Josephson array at offset charge 1/2 on the maple-leaf lattice: moment bootstrap

On the infinite maple-leaf lattice (the 3.3.3.3.6 tiling, whose bonds form disjoint hexagons, disjoint triangles and dimers), each site has a phase θ and an integer charge n = −i∂/∂θ. A site has 2 hexagon bonds, 2 triangle bonds and 1 dimer bond. With ν = n − 1/2 and θ_ij = θ_i − θ_j,
H = ½ Σ ν_i² − 0.02 Σ_hexagon cos θ_ij − 0.04 Σ_triangle cos θ_ij − 0.04 Σ_dimer cos θ_ij.
Bound the ground-state energy per site, e.

Bounds and proved ranges are rounded outwards (lower ends down, upper ends up). Gaps come from the rounded bounds.

A first lower bound is an uncertainty relation. Let C + iS = 0.02 Σ_hexagon exp i(θ − θ_j) + 0.04 Σ_triangle exp i(θ − θ_j) + 0.04 exp i(θ − θ_dimer) around a site, so that C² + S² ≤ 0.0256. For A = ν − i(0.9)S, A†A ≥ 0 reads ν² ≥ 0.9C − 0.81S². A site's energy is at least ½ν² − ½C ≥ 0.405C² − 0.05C − 0.010368, so e ≥ −0.012. Using instead ν² ≥ 1/4 and C ≤ 0.16 gives 0.045.

Trial states give the upper bounds 0.1034 from a mean-field product with ⟨n⟩ = 0.50 and |⟨exp iθ⟩| = 0.54; 0.1023 from a product of clusters of 3 sites.

The bootstrap works with the moments of a large periodic lattice's ground state, which stays a ground state when averaged over the space group, complex conjugation, the global phase and (θ, ν) → (−θ, −ν). Let 1 be a neighbour of site 0 across a hexagon bond, 2 be a neighbour across a triangle bond and 3 be a neighbour across a dimer bond, with a prime for another such neighbour, and average over the choices. Products are Weyl-ordered. Then
e = ½⟨ν²⟩ − 0.02⟨cos(θ₀ − θ₁)⟩ − 0.04⟨cos(θ₀ − θ₂)⟩ − 0.02⟨cos(θ₀ − θ₃)⟩.
Minimizing this under constraints that the ground state obeys gives a lower bound. For any operators O, the matrix ⟨O†O′⟩ is positive (positivity), and ⟨[H, O]⟩ = 0 (stationarity). As no O can lower the energy, the matrix G(O, O′) = ½⟨O†[H, O′] + O′†[H, O]⟩ is positive too (stability). For example,
⟨[H, ν₀ exp i(θ₀ − θ₁)]⟩ = −0.01 − 0.01⟨cos(θ₁ − θ₁′)⟩ − 0.04⟨cos(θ₁ − θ₂)⟩ − 0.02⟨cos(θ₁ − θ₃)⟩ − ⟨ν₀ν₁ cos(θ₀ − θ₁)⟩ + ⟨ν₀² cos(θ₀ − θ₁)⟩ + 0.01⟨cos(2θ₀ − 2θ₁)⟩ + 0.01⟨cos(2θ₀ − θ₁ − θ₁′)⟩ + 0.04⟨cos(2θ₀ − θ₁ − θ₂)⟩ + 0.02⟨cos(2θ₀ − θ₁ − θ₃)⟩ = 0
⟨[H, ν₀ exp i(θ₀ − θ₂)]⟩ = −0.02 − 0.02⟨cos(θ₁ − θ₂)⟩ − 0.02⟨cos(θ₂ − θ₂′)⟩ − 0.02⟨cos(θ₂ − θ₃)⟩ − ⟨ν₀ν₂ cos(θ₀ − θ₂)⟩ + ⟨ν₀² cos(θ₀ − θ₂)⟩ + 0.02⟨cos(2θ₀ − 2θ₂)⟩ + 0.02⟨cos(2θ₀ − θ₁ − θ₂)⟩ + 0.02⟨cos(2θ₀ − θ₂ − θ₂′)⟩ + 0.02⟨cos(2θ₀ − θ₂ − θ₃)⟩ = 0
G(ν, ν) = 0.02⟨cos(θ₀ − θ₁)⟩ + 0.04⟨cos(θ₀ − θ₂)⟩ + 0.02⟨cos(θ₀ − θ₃)⟩
G(exp(iθ), exp(iθ)) = 1/2
G(ν exp(iθ), ν exp(iθ)) = 1/8 + (3/2)⟨ν²⟩ + 0.02⟨cos(θ₀ − θ₁)⟩ + 0.04⟨cos(θ₀ − θ₂)⟩ + 0.02⟨cos(θ₀ − θ₃)⟩
G(exp(iθ), ν exp(iθ)) = 1/4 + ⟨ν²⟩

The first rung is positivity for the operators 1, ν₀, and ν_j and exp ±iθ_0j for the 5 neighbours j of site 0. Later rungs add stationarity and stability, which grow with the moments in use, and these groups of operators (not counting any that the first rung has):
phases (30 operators): exp iθ within three steps
far (41 operators): ν and exp iθ_ij on bonds with an end within one step
two-step (38 operators): exp iθ_ik for two-step paths ijk that contain site 0
doubles (10 operators): exp 2iθ_ij on bonds at site 0
kicks (32 operators): exp iθ_i times 1, ν_i, ν_j or exp iθ_ij on the same bonds
currents (20 operators): ν_i exp ±iθ_ij there
integers: ⟨O†N(N − 1)O′⟩ is positive for phase factors O, as N = n₀ or n₀ + n_j is a whole number
Each dual certificate is checked in interval arithmetic. Its residual is controlled by a priori bounds from ⟨ν²⟩ ≤ 0.42, which holds because e is at most the energy of n = 0.

Each row keeps the earlier constraints. Where there was a choice, the first column shows the gap that each candidate would leave, and the best was taken. Gaps to 0.1023 are relative to the best trial state's gain over the state n = 0, which is 1/8 − 0.1023 = 0.0227.
gap if added | added | moments | largest matrix | e ≥ | gap | seconds (other candidates excluded)
– | first rung | 30 | 17 | −0.0057 | 476% | 0.01
phases 476%, far 474%, two-step 466%, doubles 469%, kicks 459%, currents 459%, integers 110%, stationarity 476%, stability 476% | integers | 216 | 17 | 0.0773 | 110% | 0.04
phases 110%, far 105%, two-step 100%, doubles 90%, kicks 40%, currents 48%, stationarity 110%, stability 110% | kicks | 283 | 32 | 0.0932 | 40% | 0.1
phases 29%, far 40%, two-step 40%, doubles 40%, currents 35%, stationarity 38%, stability 40% | phases | 472 | 56 | 0.0958 | 29% | 0.2
far 29%, two-step 29%, doubles 29%, currents 24%, stationarity 29%, stability 29% | currents | 490 | 56 | 0.0969 | 24% | 0.3
far 24%, two-step 23%, doubles 24%, stationarity 24%, stability 24% | two-step | 1338 | 75 | 0.0970 | 23% | 2
far 23%, doubles 23%, stationarity 23%, stability 23% | stability | 2939 | 75 | 0.0971 | 23% | 21
far 23%, doubles 23%, stationarity 22% | stationarity | 2939 | 75 | 0.0972 | 22% | 27
far 22%, doubles 22% | far | 3307 | 108 | 0.0972 | 22% | 41
– | doubles | 3796 | 118 | 0.0972 | 22% | 52
The last rung has 427 stationarity equations. Its gap is 458% without integers, 26% without currents, 25% without kicks, 24% without phases, 23% without stability, 23% without two-step, 23% without stationarity and still 22% without far or without doubles.

Some optimal moments of the first and last rungs follow. They are uncertified, and quantities at an optimum use their unrounded values. Extremizing a moment on the last rung, with the energy held below the best trial state's, proves a range for it. A dash marks a first-rung moment that isn't in e, or a range that wasn't calculated.
moment | first rung | last rung | proved range
⟨ν²⟩ | 0.012 | 0.253 | 0.250 to 0.267
⟨cos(θ₀ − θ₁)⟩ | 0.14 | 0.34 | 0.12 to 0.42
⟨cos(θ₀ − θ₂)⟩ | 0.15 | 0.38 | 0.22 to 0.44
⟨cos(θ₀ − θ₃)⟩ | 0.148 | 0.372 | –
⟨ν₀ν₁⟩ | – | −0.022 | –
⟨cos(2θ₀ − 2θ₁)⟩ | – | −0.011 | –
At the last optimum, G(exp(iθ), ν exp(iθ))² ≤ G(exp(iθ), exp(iθ)) G(ν exp(iθ), ν exp(iθ)) reads 0.503² ≤ 0.500 × 0.534. In all, 0.0972 ≤ e ≤ 0.1023.

With integers, kicks, phases, currents and two-step added, at other Josephson couplings:
factor | e ≥ | trial state's e | ⟨ν²⟩
1/4 | 0.1183 | 0.1197 | 0.2499 to 0.2544
1/2 | 0.1114 | 0.1141 | 0.249 to 0.261
2 | 0.065 | 0.076 | 0.249 to 0.319
4 | −0.009 | 0.013 | 0.25 to 0.42